Raising a lower bound a few operators at a time: 6 electrons in 5 orbitals of the anion [CH2-]N=O

The anion CH₂NO⁻ (SMILES [CH2-]N=O). Bond lengths in Å: C–N 1.28; N–O 1.31. We keep 6 electrons in 5 delocalized RHF/cc-pVDZ orbitals, named by their main parts, and freeze the other 18. Filled in the mean field: 1 = σ(N–O), 2 = π(C–N) + p(O), 3 = π(C–N) − p(O). Empty: 4 = π*(C–N), 5 = σ*(N–O).

Let a_p and b_p remove an up and a down electron from orbital p, and E_pq = a_p†a_q + b_p†b_q. Then H = Σ h_pq E_pq + ½ Σ (pq|rs) (E_pq E_rs − δ_qr E_ps) is defined by these rounded integrals, with h_pq = h_qp and (pq|rs) = (qp|rs) = (rs|pq). Any others are set to zero. That can drop small repulsion integrals, apart from their mean field, which we add to h. With that and the rounding, this H is only a model of the active space. Energies are in millihartree.
h11 = −3465, h22 = −2452, h33 = −2070, h44 = −1965, h55 = −2299, h15 = 99, h23 = 288, h24 = 193, h34 = 335
(11|11) = 840, (11|22) = 530, (11|33) = 446, (11|44) = 496, (11|55) = 761, (22|22) = 461, (22|33) = 415, (22|44) = 455, (22|55) = 520, (33|33) = 431, (33|44) = 398, (33|55) = 451, (44|44) = 528, (44|55) = 497, (55|55) = 753
(12|12) = 43, (13|13) = 17, (14|14) = 21, (15|15) = 204, (23|23) = 140, (24|24) = 108, (25|25) = 23, (34|34) = 98, (35|35) = 17, (45|45) = 27
(11|15) = −12, (11|23) = −108, (11|24) = −70, (11|34) = −113, (22|15) = 3, (22|23) = −43, (22|24) = −43, (22|34) = −62, (33|15) = −53, (33|23) = −49, (33|24) = 34, (33|34) = −27, (44|15) = 82, (44|23) = 40, (44|24) = −83, (44|34) = −13, (55|15) = −27, (55|23) = −109, (55|24) = −62, (55|34) = −122
(12|13) = −19, (12|14) = −15, (12|35) = 20, (12|45) = −29, (13|14) = −4, (13|25) = 13, (13|35) = −15, (13|45) = 9, (14|25) = −19, (14|35) = 2, (14|45) = 17, (15|23) = 101, (15|24) = −96, (15|34) = 36, (23|24) = −37, (23|34) = 93, (24|34) = 28, (25|35) = −10, (25|45) = −8, (35|45) = −13

E₀ is the lowest energy of this finite-basis H for 6 electrons with total spin 0. ⟨H⟩ is linear in the moments γ_pq = ⟨E_pq⟩ and Γ(pq|rs) = ⟨E_pq E_rs⟩ − δ_qr γ_ps, the spin-free one- and two-electron reduced density matrices (RDMs). As H is real, we can take the state to be real, with γ_pq = γ_qp and Γ(pq|rs) = Γ(rs|pq) = Γ(qp|sr). Minimizing ⟨H⟩ over all values of the moments that meet a chosen set of necessary conditions is a semidefinite program, and gives a lower bound (the variational 2-RDM method, or bootstrap).

Our operators are the excitations E_pq, the triplet excitations M_pq = √6 b_p†a_q, the singlet pairs S_pq = b_q a_p + b_p a_q, the triplet pairs T_pq = √6 a_q a_p, the hole pairs S† and T†, and c_p = √2 a_p and c†. The square roots only clear fractions. Averaging a state over all directions of its spin leaves γ and Γ unchanged, so we always do so, for trial states too. Then γ and Γ determine the averages of our operators' products. Normal ordering gives
⟨S_pq†S_rs⟩ = Γ(pr|qs) + Γ(ps|qr)
⟨T_pq†T_rs⟩ = Γ(pr|qs) − Γ(ps|qr)
For holes, add 2δ_pq w_rs + 2δ_rs w_pq − δ_ps w_rq − δ_rq w_ps to each Γ(pq|rs), where w = δ − γ.

The N-representability conditions that we impose are:
- Sum rules, two for the number of electrons and one for the total spin: Σ γ_pp = 6, Σ_r Γ(pq|rr) = 5γ_pq and Σ_r Γ(pr|rq) = −γ_pq.
- Box bounds: 0 ≤ γ_pp ≤ 2, 0 ≤ Γ(pp|qq) ≤ 4, and any other γ is within ±1 and Γ within ±2.
- ⟨A†A⟩ ≥ 0 for each single operator A above.
- The square O†O has ⟨O†O⟩ ≥ 0 for every real combination O of the operators in a chosen basis, so that their moment matrix ⟨A†B⟩ is positive semidefinite. It has a block for each type of operator, and the constant 1 counts as type E. Complete blocks give the P (S, T), Q (S†, T†) and G (E, M) conditions.

This H is small enough to diagonalize, so we do that first. To make a trial state, we take the main kets of the exact lowest state, and optimize and round their amplitudes. This trial state, which we don't normalize, gives an upper bound. In its kets, pq creates the singlet pair a_p†b_q† + a_q†b_p†, and pp creates a_p†b_p†.
ψ = 200|11 22 33⟩ − 28|11 22 44⟩ − 18|11 33 44⟩ − 16|22 33 55⟩ + 9|11 23 44⟩ − 8|11 24 33⟩ + 7|15 24 33⟩ + 5|11 22 34⟩ − 5|15 22 34⟩ − 3|11 33 55⟩ − 3|12 33 45⟩ + 3|15 22 44⟩ − 2|11 23 55⟩ − 2|15 22 33⟩ − 2|22 33 44⟩ + 2|22 44 55⟩ + 2|33 44 55⟩ + |15 23 44⟩
Its energy is U ≈ −9140.549, and its correlation energy, counted from its first ket, is 63. The orbitals hold 1.98, 1.97, 1.95, 0.08 and 0.02 electrons. By the gap we mean U minus the lower bound, and by a gain or loss a rise or fall of the lower bound. We also solve with complete blocks beforehand, and use that bound and E₀ to judge our progress and decide when to stop.

We start with these operators in the basis:
Complete blocks: E, M
The bound is then −9154.70.

At each step we look for single operators or small groups that would rule out the current minimizer, and shortlist them, mainly by cheap estimates that use ψ. We try each candidate by solving again, and keep the one that raises the bound most per operator. Those that we show or work through are picked afterwards: the winner, and a sample that favours large gains and violations. Choices are made before rounding, and ties or very near ties are broken arbitrarily. Gains, losses and computed bounds follow from the rounded gaps, so a very small gain or loss shows as zero. Moments, matrix entries, weights and other diagnostics are each rounded from unrounded values, so they can disagree in the last digits, or show as zero when small. Numbers are computed in floating point unless they are called proved. Proved bounds are rounded outwards, and the windows between them come from the printed numbers, as do percentages. By the minimizer we mean the optimal moments, taken near their analytic centre if they aren't unique.

The dual solution is a certificate: it writes ⟨H⟩ as the bound plus nonnegative terms, such as weighted squares. A term's slack is its value in ψ, so the slacks add up to the gap and show where the bound, or ψ, falls short. In a tight certificate, an operator's square can therefore have a large weight only if the operator nearly annihilates ψ. A certificate's split into squares isn't unique, so squares that we quote in different places can come from different splits. If a square averages to −v at the minimizer, forcing it up to zero should raise the bound by about kv²/2, where k is its stiffness. A new operator often gains more than that, since it allows other squares too. One extra solve gives the stiffness of every square: 1/k = gᵀ(∇²Φ)⁻¹g, where g is the gradient of that average with respect to the independent moments, and Φ = −μ Σ log det is the interior-point solver's barrier, summed over the blocks and scalar inequalities, at the central path's point with μ = gap/200.

Step 1. The gap is 14.15. We try 20 candidates, and show 8.
Terms with most slack, taking at most one from each block: the square of E44 + 0.9 E34 + 0.82 E23 − 2.5 + … with weight 102 has 4.3; the square of M15 + 0.73 M34 − 0.61 M24 − 0.51 M55 + … with weight 23 has 1.5.
(a) The minimizer has Γ(23|23) = −0.039 (0.02 in ψ; coefficient 140 in ⟨H⟩, counting every term with this moment), Γ(24|24) = −0.25 (−0.17 in ψ; coefficient 108 in ⟨H⟩), Γ(34|34) = −0.34 (−0.27 in ψ; coefficient 98 in ⟨H⟩), γ22 = 1.951, γ33 = 1.929, γ44 = 0.12, Γ(22|22) = 1.93, Γ(33|33) = 1.91 and Γ(44|44) = 0.10. For O = S22† + S33† + 0.3 S44†,
⟨O†O⟩ = [4 − 4γ22 + 2Γ(22|22)] + [4 − 4γ33 + 2Γ(33|33)] + 0.09[4 − 4γ44 + 2Γ(44|44)] + 4Γ(23|23) + 1.2Γ(24|24) + 1.2Γ(34|34) = 0.06 + 0.10 + 0.33 − 0.16 − 0.30 − 0.41 = −0.38, against 0.021 in ψ.
Adding S22†, S33† and S44† would give the enlarged matrix the lowest eigenvalue −0.18, whose eigenvector's square has stiffness 480, which suggests a gain of 7.8. They gain 4.84.
(b) The minimizer has γ44 = 0.12 (0.08 in ψ). For A = T15† and B = T24†,
⟨A†A⟩ = 6 − 3γ11 − 3γ55 + Γ(11|55) − Γ(15|51) = 0
⟨A†B⟩ = Γ(12|54) − Γ(14|52) = 0.012, ⟨B†B⟩ = 6 − 3γ22 − 3γ44 + Γ(22|44) − Γ(24|42) = 0
So O = A − B has ⟨O†O⟩ = −0.024, against 0.0007 in ψ.
Adding T15† and T24† would give eigenvalue −0.012 and stiffness 5000, so we expect 0.36. They gain 0.40.
(c) The minimizer has Γ(33|33) = 1.91 (1.95 in ψ) and Γ(34|34) = −0.34 (−0.27 in ψ; coefficient 98 in ⟨H⟩). For A = S33† and B = S44†,
⟨A†A⟩ = 4 − 4γ33 + 2Γ(33|33) = 0.103
⟨A†B⟩ = 2Γ(34|34) = −0.685, ⟨B†B⟩ = 4 − 4γ44 + 2Γ(44|44) = 3.73
So O = A + 0.2B has ⟨O†O⟩ = −0.022, against 0.015 in ψ.
Adding S33† and S44† would give eigenvalue −0.022 and stiffness 1500, so we expect 0.36. They gain 0.47.
Gains from other candidates: S11, S22 and S55 → 0.08; S11†, S33† and S44† → 0.93; S11† and S55† → 0.17; S22† and S44† → 0.09; T24† and T34† → 0.41.
We keep S22†, S33† and S44†. To see why S33† and S44† go together, note that S33†|11 22 44⟩ = S44†|11 22 33⟩. These kets have amplitudes −28 and 200 in ψ, so they cancel in S33† + 0.14 S44†. Its square averages to 0.0014 in ψ, against 0.076 for S33† alone. The new certificate has S44† in the square of S33† + 0.77 S22† + 0.23 S44†, with weight 36, and its cross terms with S44† supply 32 of the coefficient 98 of Γ(34|34) in ⟨H⟩.

Step 2. The gap is 9.31. We try 13 candidates, and show 8.
Slack in each block or other part of the certificate, leaving out any that rounds to zero: single operators 0.2, E 5.5, M 3.5, S† 0.1.
Terms with most slack: the square of E44 + 0.78 E15 + 0.71 E22 − 2.85 + … with weight 220 has 1.8; the square of M22 + 0.91 M44 + 0.63 M55 + 0.62 M24 + … with weight 61 has 1.0.
The off-diagonal moments that lower the minimizer's energy most, relative to ψ, are Γ(15|15) = −0.187 (−0.156 in ψ; coefficient 204 in ⟨H⟩), γ34 = 0.034 (0.043 in ψ; coefficient 670 in ⟨H⟩), Γ(11|23) = −0.011 (−0.031 in ψ; coefficient −216 in ⟨H⟩) and Γ(35|35) = −0.13 (0.00 in ψ; coefficient 17 in ⟨H⟩).
The minimizer has Γ(35|35) = −0.132 (0.00 in ψ; coefficient 17 in ⟨H⟩), Γ(15|15) = −0.1866 (−0.156 in ψ; coefficient 204 in ⟨H⟩), Γ(11|11) = 1.95, Γ(13|13) = −0.01, Γ(33|33) = 1.94 and Γ(55|55) = 0.0255. For O = S55 + 0.1 S11 + 0.07 S33,
⟨O†O⟩ = 2Γ(55|55) + 0.02Γ(11|11) + 0.0098Γ(33|33) + 0.4Γ(15|15) + 0.28Γ(35|35) + 0.028Γ(13|13) = 0.0510 + 0.0390 + 0.0190 − 0.0746 − 0.0370 − 0.0003 = −0.0029, against 0.023 in ψ.
Adding S11, S33 and S55 would give eigenvalue −0.0030 and stiffness 1800, so we expect 0.01. They gain 0.00.
Other candidates:
add | lowest eigenvector of the enlarged matrix | eigenvalue −v | eigenvector's square in ψ | k | kv²/2 | gain
S11† | 0.7 S11† + 0.7 S33† + 0.2 S44† + 0.2 S22† | −0.056 | 0.021 | 190 | 0.30 | 0.20
S11†, S55† | 0.7 S11† + 0.6 S33† + 0.3 S22† + 0.2 S44† + … | −0.11 | 0.023 | 170 | 1.0 | 2.07
S24† | 0.7 S33† + 0.5 S24† + 0.5 S22† + 0.1 S44† | −0.0062 | 0.0021 | 3400 | 0.07 | 0.14
S34† | 0.6 S33† + 0.6 S22† − 0.6 S34† + 0.1 S44† | −0.0057 | 0.0015 | 3400 | 0.06 | 0.12
S55† | 0.7 S33† + 0.6 S22† + 0.2 S44† + 0.09 S55† | −0.031 | 0.026 | 1800 | 0.86 | 1.11
T15†, T34† | 0.9 T15† + 0.5 T34† | −0.0024 | 0.00078 | 6500 | 0.02 | 0.04
T24†, T34† | 0.7 T24† + 0.7 T34† | −0.020 | 0.0011 | 3500 | 0.70 | 0.78
We keep S55†, which puts a singlet pair into σ*(N–O). The new certificate has S55† in the square of S33† + 0.85 S22† + 0.23 S44† + 0.06 S55†, with weight 35, and its cross terms with S55† supply 8.8 of the coefficient 17 of Γ(35|35) in ⟨H⟩.

Step 3. The gap is 8.20. We try 12 candidates, and show 7.
(a) The minimizer has γ55 = 0.033 (0.024 in ψ) and γ44 = 0.093 (0.076 in ψ). For A = T15† and B = T34†,
⟨A†A⟩ = 6 − 3γ11 − 3γ55 + Γ(11|55) − Γ(15|51) = 0
⟨A†B⟩ = Γ(13|54) − Γ(14|53) = −0.0031, ⟨B†B⟩ = 6 − 3γ33 − 3γ44 + Γ(33|44) − Γ(34|43) = 0.0036
So O = A + 0.6B has ⟨O†O⟩ = −0.0024, against 0.0010 in ψ.
Adding T15† and T34† would give eigenvalue −0.0018 and stiffness 6700, so we expect 0.01. They gain 0.03.
(b) The minimizer has Γ(13|13) = −0.018 (0.003 in ψ; coefficient 17 in ⟨H⟩), Γ(14|14) = −0.12 (−0.02 in ψ; coefficient 21 in ⟨H⟩), γ11 = 1.971, γ33 = 1.943, γ44 = 0.09, Γ(11|11) = 1.956, Γ(33|33) = 1.937, Γ(34|34) = −0.28 and Γ(44|44) = 0.08. For O = S11† + S33† + 0.2 S44†,
⟨O†O⟩ = [4 − 4γ11 + 2Γ(11|11)] + [4 − 4γ33 + 2Γ(33|33)] + 0.04[4 − 4γ44 + 2Γ(44|44)] + 4Γ(13|13) + 0.8Γ(14|14) + 0.8Γ(34|34) = 0.028 + 0.102 + 0.152 − 0.072 − 0.096 − 0.224 = −0.110, against 0.036 in ψ.
Adding S11† would give eigenvalue −0.088 and stiffness 200, so we expect 0.77. It gains 0.96.
(c) The minimizer has Γ(22|33) = 3.808 (3.85 in ψ), γ22 = 1.960, Γ(23|32) = −1.905 and Γ(24|34) = −0.104. For O = S23† + 0.05 S44†,
⟨O†O⟩ = [2 − γ22 − γ33 + Γ(22|33) + Γ(23|32)] + 0.0025[4 − 4γ44 + 2Γ(44|44)] + 0.2Γ(24|34) = 0.0000 + 0.0095 − 0.0208 = −0.0113, against 0.0008 in ψ.
Adding S23† would give eigenvalue −0.015 and stiffness 8400, so we expect 0.95. It gains 1.10.
Gains from other candidates: S24, S34 and S55 → 0.00; S24† → 0.15; T15† and T24† → 0.31; T24† and T34† → 0.74.
We keep S23†, which puts a singlet pair into π(C–N) + p(O) and π(C–N) − p(O). Note that S23†|11 23 44⟩ = −S44†|11 22 33⟩. These kets have amplitudes 9 and 200 in ψ, so they cancel in S23† + 0.045 S44†. Its square averages to 0.00066 in ψ, against 0.0083 for S23† alone. The new certificate has S23† in the square of S23† + 0.27 S33† + 0.13 S22† + 0.1 S44† + …, with weight 140, and its cross terms with S23† supply all of the coefficient 56 of Γ(24|34) in ⟨H⟩.

Step 4. The gap is 7.10. We try 14 candidates, and show 7.
(a) The minimizer has Γ(13|13) = −0.019 (0.003 in ψ; coefficient 17 in ⟨H⟩), Γ(14|14) = −0.11 (−0.02 in ψ; coefficient 21 in ⟨H⟩), Γ(33|33) = 1.929 (1.946 in ψ), γ11 = 1.972, γ33 = 1.940, γ44 = 0.09, Γ(11|11) = 1.957, Γ(34|34) = −0.29 and Γ(44|44) = 0.08. For O = S11† + S33† + 0.2 S44†,
⟨O†O⟩ = [4 − 4γ11 + 2Γ(11|11)] + [4 − 4γ33 + 2Γ(33|33)] + 0.04[4 − 4γ44 + 2Γ(44|44)] + 4Γ(13|13) + 0.8Γ(14|14) + 0.8Γ(34|34) = 0.026 + 0.098 + 0.152 − 0.076 − 0.088 − 0.232 = −0.120, against 0.036 in ψ.
Adding S11† would give eigenvalue −0.087 and stiffness 180, so we expect 0.68. It gains 0.80.
(b) The minimizer has Γ(22|33) = 3.81 (3.85 in ψ) and Γ(24|33) = −0.157 (−0.143 in ψ; coefficient 68 in ⟨H⟩). For A = S23†, B = S34† and C = S44†,
⟨A†A⟩ = 2 − γ22 − γ33 + Γ(22|33) + Γ(23|32) = 0.009
⟨A†B⟩ = −γ24 + Γ(23|34) + Γ(24|33) = −0.014, ⟨B†B⟩ = 2 − γ33 − γ44 + Γ(33|44) + Γ(34|43) = 0.008
⟨A†C⟩ = 2Γ(24|34) = −0.17, ⟨B†C⟩ = −2γ34 + 2Γ(34|44) = −0.10, ⟨C†C⟩ = 4 − 4γ44 + 2Γ(44|44) = 3.79
So O = A + 0.9B + 0.1C has ⟨O†O⟩ = −0.024, against 0.0069 in ψ.
Adding S34† would give eigenvalue −0.018 and stiffness 4600, so we expect 0.75. It gains 1.22.
(c) The minimizer has γ44 = 0.094 (0.076 in ψ). For A = T24† and B = T34†,
⟨A†A⟩ = 6 − 3γ22 − 3γ44 + Γ(22|44) − Γ(24|42) = 0
⟨A†B⟩ = −3γ23 + Γ(23|44) − Γ(24|43) = −0.014, ⟨B†B⟩ = 6 − 3γ33 − 3γ44 + Γ(33|44) − Γ(34|43) = 0.007
So O = A + 0.8B has ⟨O†O⟩ = −0.018, against 0.0021 in ψ.
Adding T24† and T34† would give eigenvalue −0.011 and stiffness 5200, so we expect 0.31. They gain 0.47.
Gains from other candidates: S11, S34 and S55 → 0.03; S24, S34 and S55 → 0.03; T15†, T23† and T24† → 0.45; T15†, T24† and T34† → 0.93.
We keep S34†, which puts a singlet pair into π(C–N) − p(O) and π*(C–N). Since S34† puts an electron into the nearly full π(C–N) − p(O), it nearly annihilates ψ, and its square averages to only 0.0073 there. The new certificate has S34† in the square of S23† + 0.37 S34† − 0.08 S22† + 0.04 S44† + …, with weight 158, and its cross terms with S34† supply 118 of the coefficient 186 of Γ(23|34) in ⟨H⟩.

Step 5. The gap is 5.88. We try 13 candidates, and show 8.
Slack by part: single operators 0.3, E 3.6, M 1.4, S† 0.6.
Terms with most slack: the square of E15 + 0.73 E44 + 0.5 E22 − 1.95 + … with weight 312 has 1.1; the square of S33† + 0.78 S22† + 0.23 S44† + 0.19 S23† + … with weight 65 has 0.5; the square of M14 − 0.56 M25 + 0.35 M35 − 0.23 M45 + … with weight 18 has 0.5.
Off the diagonal, the energy is lowered most by Γ(15|15) = −0.176 (−0.156 in ψ; coefficient 204 in ⟨H⟩), Γ(11|23) = −0.017 (−0.031 in ψ; coefficient −216 in ⟨H⟩), Γ(15|24) = 0.174 (0.162 in ψ; coefficient −192 in ⟨H⟩) and γ34 = 0.0398 (0.0429 in ψ; coefficient 670 in ⟨H⟩).
add | eigenvector | −v | in ψ | k | kv²/2 | gain
S11, S34, S55 | 0.9 S55 − 0.5 S34 + 0.08 S11 | −0.0058 | 0.011 | 760 | 0.01 | 0.02
S11† | 0.7 S11† + 0.6 S33† + 0.2 S23† + 0.2 S44† + … | −0.088 | 0.0078 | 240 | 0.93 | 0.73
S15† | 0.7 S33† − 0.5 S15† − 0.4 S34† + 0.3 S22† + … | −0.0079 | 0.0060 | 3900 | 0.12 | 0.23
S24† | 0.6 S24† + 0.5 S34† + 0.4 S33† + 0.3 S22† + … | −0.012 | 0.0010 | 4300 | 0.31 | 0.52
T15†, T23†, T24† | 0.7 T15† − 0.6 T24† + 0.3 T23† | −0.011 | 0.0003 | 6500 | 0.39 | 0.39
T15†, T24† | 0.8 T15† − 0.7 T24† | −0.0094 | 0.00028 | 7100 | 0.31 | 0.33
T15†, T34† | 0.8 T15† + 0.6 T34† | −0.0024 | 0.00058 | 6800 | 0.02 | 0.06
T24†, T34† | 0.7 T34† + 0.7 T24† | −0.0075 | 0.00092 | 9000 | 0.25 | 0.34
We keep S11†, which puts a singlet pair into σ(N–O). Note that S11†|22 33 55⟩ = S55†|11 22 33⟩. These kets have amplitudes −16 and 200 in ψ, so they cancel in S11† + 0.08 S55†. Its square averages to 0.00062 in ψ, against 0.025 for S11† alone. The new certificate has S11† in the square of S11† − 0.14 S34† − 0.13 S23† + 0.09 S55† + 0.06 S44† + …, with weight 41, and its cross terms with S11† supply 9.4 of the coefficient 21 of Γ(14|14) in ⟨H⟩.

Step 6. The gap is 5.15. We try 12 candidates, and show 7.
add | eigenvector | −v | in ψ | k | kv²/2 | gain
S11, S24, S55 | 0.9 S55 − 0.4 S24 + 0.08 S11 | −0.0068 | 0.0079 | 2100 | 0.05 | 0.05
S15† | 0.7 S34† + 0.5 S23† + 0.3 S15† − 0.3 S33† + … | −0.0024 | 0.0036 | 19000 | 0.05 | 0.11
S24† | 0.6 S24† + 0.5 S34† + 0.4 S33† + 0.3 S22† + … | −0.012 | 0.0009 | 4400 | 0.32 | 0.55
T15†, T24† | 0.7 T15† − 0.7 T24† | −0.011 | 0.0004 | 10000 | 0.61 | 0.64
T23†, T24† | 0.9 T24† − 0.3 T23† | −0.0017 | 0.0028 | 6900 | 0.01 | 0.01
T23†, T34† | T34† − 0.2 T23† | −0.00045 | 0.00055 | 8100 | <0.01 | 0.01
T24†, T34† | 0.7 T24† + 0.7 T34† | −0.0074 | 0.0010 | 10000 | 0.27 | 0.32
We keep S24†, which puts a singlet pair into π(C–N) + p(O) and π*(C–N). Since S24† puts an electron into the nearly full π(C–N) + p(O), it nearly annihilates ψ, and its square averages to only 0.020 there. The new certificate has S24† in the square of S34† + 0.68 S24† + 0.37 S23† + 0.28 S33† + …, with weight 65, and its cross terms with S24† supply 50 of the coefficient 186 of Γ(23|43) in ⟨H⟩.

Step 7. The gap is 4.60. We try 12 candidates, and show 8.
(a) The minimizer has γ55 = 0.031 (0.024 in ψ) and Γ(12|54) = 0.013 (0.004 in ψ; coefficient −58 in ⟨H⟩). For A = T15† and B = T24†,
⟨A†A⟩ = 6 − 3γ11 − 3γ55 + Γ(11|55) − Γ(15|51) = 0
⟨A†B⟩ = Γ(12|54) − Γ(14|52) = 0.010, ⟨B†B⟩ = 6 − 3γ22 − 3γ44 + Γ(22|44) − Γ(24|42) = 0.001
So O = A − 0.9B has ⟨O†O⟩ = −0.017, against 0.0005 in ψ.
Adding T15† and T24† would give eigenvalue −0.010 and stiffness 14000, so we expect 0.70. They gain 0.64.
(b) The minimizer has Γ(12|54) = 0.013 (0.004 in ψ; coefficient −58 in ⟨H⟩) and γ55 = 0.031 (0.024 in ψ). For A = S24†, B = S15†, C = S23† and D = S33†,
⟨A†A⟩ = 2 − γ22 − γ44 + Γ(22|44) + Γ(24|42) = 0.0207
⟨A†B⟩ = Γ(12|54) + Γ(14|52) = 0.0153, ⟨B†B⟩ = 2 − γ11 − γ55 + Γ(11|55) + Γ(15|51) = 0.0196
⟨A†C⟩ = −γ34 + Γ(22|34) + Γ(23|42) = −0.0034, ⟨B†C⟩ = Γ(12|53) + Γ(13|52) = −0.0010, ⟨C†C⟩ = 2 − γ22 − γ33 + Γ(22|33) + Γ(23|32) = 0.0088
⟨A†D⟩ = 2Γ(23|43) = −0.0287, ⟨B†D⟩ = 2Γ(13|53) = 0.0016, ⟨C†D⟩ = −2γ23 + 2Γ(23|33) = 0.0210, ⟨D†D⟩ = 4 − 4γ33 + 2Γ(33|33) = 0.088
So O = A − 0.8B − 0.7C + 0.5D has ⟨O†O⟩ = −0.0060, against 0.014 in ψ.
Adding S15† would give eigenvalue −0.0049 and stiffness 5600, so we expect 0.07. It gains 0.14.
Gains from other candidates: S11, S22 and S55 → 0.04; S11, S34 and S55 → 0.03; S12†, S13† and S45† → 0.32; S12†, S35† and S45† → 0.16; T15† and T34† → 0.04; T24† and T34† → 0.05.
We keep T15† and T24†.

Step 8. The gap is 3.96. We try 12 candidates, and show 7.
(a) The minimizer has Γ(35|45) = 0.0090 (−0.001 in ψ; coefficient −26 in ⟨H⟩), Γ(15|15) = −0.168 (−0.156 in ψ; coefficient 204 in ⟨H⟩), Γ(11|11) = 1.97, Γ(13|14) = 0.000, Γ(33|44) = 0.063, Γ(34|43) = −0.025 and Γ(55|55) = 0.0155. For O = S55 − 0.4 S34 + 0.1 S11,
⟨O†O⟩ = 2Γ(55|55) + 0.16[Γ(33|44) + Γ(34|43)] + 0.02Γ(11|11) − 1.6Γ(35|45) + 0.4Γ(15|15) − 0.16Γ(13|14) = 0.0310 + 0.0061 + 0.0394 − 0.0144 − 0.0672 + 0.0000 = −0.0051, against 0.011 in ψ.
Adding S11, S34 and S55 would give eigenvalue −0.0054 and stiffness 1000, so we expect 0.01. They gain 0.02.
(b) The minimizer has Γ(24|33) = −0.154 (−0.143 in ψ; coefficient 68 in ⟨H⟩). For A = S23†, B = S34†, C = S15† and D = S44†,
⟨A†A⟩ = 2 − γ22 − γ33 + Γ(22|33) + Γ(23|32) = 0.0087
⟨A†B⟩ = −γ24 + Γ(23|34) + Γ(24|33) = 0.00193, ⟨B†B⟩ = 2 − γ33 − γ44 + Γ(33|44) + Γ(34|43) = 0.0083
⟨A†C⟩ = Γ(12|53) + Γ(13|52) = −0.0023, ⟨B†C⟩ = Γ(13|54) + Γ(14|53) = −0.0090, ⟨C†C⟩ = 2 − γ11 − γ55 + Γ(11|55) + Γ(15|51) = 0.0196
⟨A†D⟩ = 2Γ(24|34) = −0.160, ⟨B†D⟩ = −2γ34 + 2Γ(34|44) = −0.093, ⟨C†D⟩ = 2Γ(14|54) = −0.001, ⟨D†D⟩ = 4 − 4γ44 + 2Γ(44|44) = 3.80
So O = A + 0.9B + 0.5C + 0.06D has ⟨O†O⟩ = −0.0022, against 0.0063 in ψ.
Adding S15† would give eigenvalue −0.0035 and stiffness 10000, so we expect 0.06. It gains 0.14.
Gains from other candidates: S11, S33 and S55 → 0.00; S12†, S13† and S45† → 0.13; S12† and S45† → 0.02; T12†, T13† and T45† → 0.03; T34† → 0.19.
We keep T34†, which puts a triplet pair into π(C–N) − p(O) and π*(C–N).

Step 9. The gap is 3.77. We try 11 candidates, and show 7.
Slack by part: E 2.14, M 0.92, S† 0.51, T† 0.20.
(a) The minimizer has γ34 = 0.039 (0.043 in ψ; coefficient 670 in ⟨H⟩) and Γ(23|42) = −0.0427 (−0.0455 in ψ; coefficient −74 in ⟨H⟩). For A = S23†, B = S24†, C = S15† and D = S44†,
⟨A†A⟩ = 2 − γ22 − γ33 + Γ(22|33) + Γ(23|32) = 0.0085
⟨A†B⟩ = −γ34 + Γ(22|34) + Γ(23|42) = −0.0033, ⟨B†B⟩ = 2 − γ22 − γ44 + Γ(22|44) + Γ(24|42) = 0.0207
⟨A†C⟩ = Γ(12|53) + Γ(13|52) = −0.0022, ⟨B†C⟩ = Γ(12|54) + Γ(14|52) = 0.0103, ⟨C†C⟩ = 2 − γ11 − γ55 + Γ(11|55) + Γ(15|51) = 0.0197
⟨A†D⟩ = 2Γ(24|34) = −0.1616, ⟨B†D⟩ = −2γ24 + 2Γ(24|44) = 0.168, ⟨C†D⟩ = 2Γ(14|54) = −0.001, ⟨D†D⟩ = 4 − 4γ44 + 2Γ(44|44) = 3.80
So O = A − 0.5B + 0.4C + 0.07D has ⟨O†O⟩ = −0.0016, against 0.0043 in ψ.
Adding S15† would give eigenvalue −0.0036 and stiffness 8600, so we expect 0.06. It gains 0.12.
(b) The minimizer has Γ(35|45) = 0.0102 (−0.001 in ψ; coefficient −26 in ⟨H⟩), Γ(11|11) = 1.97, Γ(13|14) = 0.000, Γ(15|15) = −0.166, Γ(33|44) = 0.064, Γ(34|43) = −0.027 and Γ(55|55) = 0.0135. For O = S55 − 0.4 S34 + 0.1 S11,
⟨O†O⟩ = 2Γ(55|55) + 0.16[Γ(33|44) + Γ(34|43)] + 0.02Γ(11|11) − 1.6Γ(35|45) + 0.4Γ(15|15) − 0.16Γ(13|14) = 0.0270 + 0.0059 + 0.0394 − 0.0163 − 0.0664 + 0.0000 = −0.0104, against 0.011 in ψ.
Adding S11, S34 and S55 would give eigenvalue −0.010 and stiffness 1200, so we expect 0.06. They gain 0.08.
Gains from other candidates: S11 and S55 → 0.01; S12†, S13† and S45† → 0.15; S12†, S35† and S45† → 0.07; S12† and S45† → 0.05; T23† → 0.03.
We keep S15†, which puts a singlet pair into σ(N–O) and σ*(N–O).

Step 10. The gap is 3.65. We try 11 candidates, and show 4.
Terms with most slack: the square of E15 + 0.47 E44 + 0.29 E22 − 1.08 + … with weight 432 has 0.7; the square of S33† + 0.68 S22† + 0.36 S11† + 0.22 S44† + … with weight 59 has 0.41; the square of M45 − 0.57 M21 + 0.37 M31 − 0.17 M35 + … with weight 12 has 0.31.
Off the diagonal, the energy is lowered most by γ34 = 0.039 (0.043 in ψ; coefficient 670 in ⟨H⟩), Γ(15|15) = −0.165 (−0.156 in ψ; coefficient 204 in ⟨H⟩), Γ(15|24) = 0.171 (0.162 in ψ; coefficient −192 in ⟨H⟩) and γ24 = −0.077 (−0.072 in ψ; coefficient 386 in ⟨H⟩).
Gains from some candidates: S11, S34 and S55 → 0.17; S12†, S13†, S35† and S45† → 0.22; T14†, T25†, T35† and T45† → 0.34; T23† → 0.03.
A larger group can help where its members can't. So when progress is slow, we may also add many of a block's operators at once, and repeatedly drop those that the certificate needs least. Of the groups along the way that are small enough for one step (never over 14) and keep over 15% of the gain that the pruning starts with, we take the one that gains most per operator. Blocks that are hardly violated or lack fewer than four operators are left out. A dash means that the operators added gain too little to be worth pruning, or that pruning left no such group.
block | lowest eigenvalue if complete | missing operators | gain from all | group left by pruning | its gain | per operator
S | −0.048 | 15 | 1.17 | S11, S22, S23, S33, S44, S55 | 0.95 | 0.16
S† | −0.0068 | 6 | 0.28 | S12†, S13†, S35†, S45† | 0.22 | 0.055
T† | −0.0085 | 7 | 0.52 | T13†, T14†, T25†, T35†, T45† | 0.48 | 0.10
We keep S11, S22, S23, S33, S44 and S55.

With 18 operators added, the bound is −9143.248 and the gap is 2.699. We stop here, because little is left to gain in this way.

To judge what completing one block would gain, we can add up kv²/2 over the negative eigenvectors that it would have at the last minimizer:
block | lowest eigenvalue | Σ kv²/2 | gain
S | −0.018 | 0.17 | 0.223
S† | −0.0044 | 0.087 | 0.159
T | 0.010 | 0 | 0.000
T† | −0.0049 | 0.16 | 0.197
Completing every block, which gives all of P, Q and G, would leave a gap of 2.176. Adding the T1 and T2 conditions as well, ⟨O†O + OO†⟩ ≥ 0 for every cubic O, would leave 0.437.

The sum-of-squares certificate for the conditions that we chose, rounded to rational numbers and verified in exact arithmetic, proves E₀ ≥ −9143.249. These are some of its main squares:
weight | operator | slack
591 | E15 − 0.22 E24 + 0.19 E44 − 0.22 + … | 0.61
136 | E24 + 0.18 E22 + 0.17 E33 − 0.61 + … | 0.13
99 | M15 − 0.36 M24 − 0.31 M55 − 0.24 M11 + … | 0.17
43 | S44 + 0.27 S55 + 0.15 S33 + 0.09 S22 + … | 0.26
43 | E34 + E44 + 0.82 E33 − 3.23 + … | 0.13
35 | S33† + 0.77 S22† + 0.43 S24† + 0.2 S44† + … | 0.05
The sum M11 + M55 is √6 times the spin-lowering operator of σ(N–O) and σ*(N–O) together, whose spins largely cancel: its square averages to 0.0051 in ψ, against 0.032 for M55 alone.

With the trial state, we have proved −9143.249 ≤ E₀ ≤ −9140.549, a window of 2.700, or 4.3% of ψ's correlation energy. Our earlier diagonalization gave E₀ ≈ −9140.872, so the lower bound is off by 2.377 and the upper by 0.323.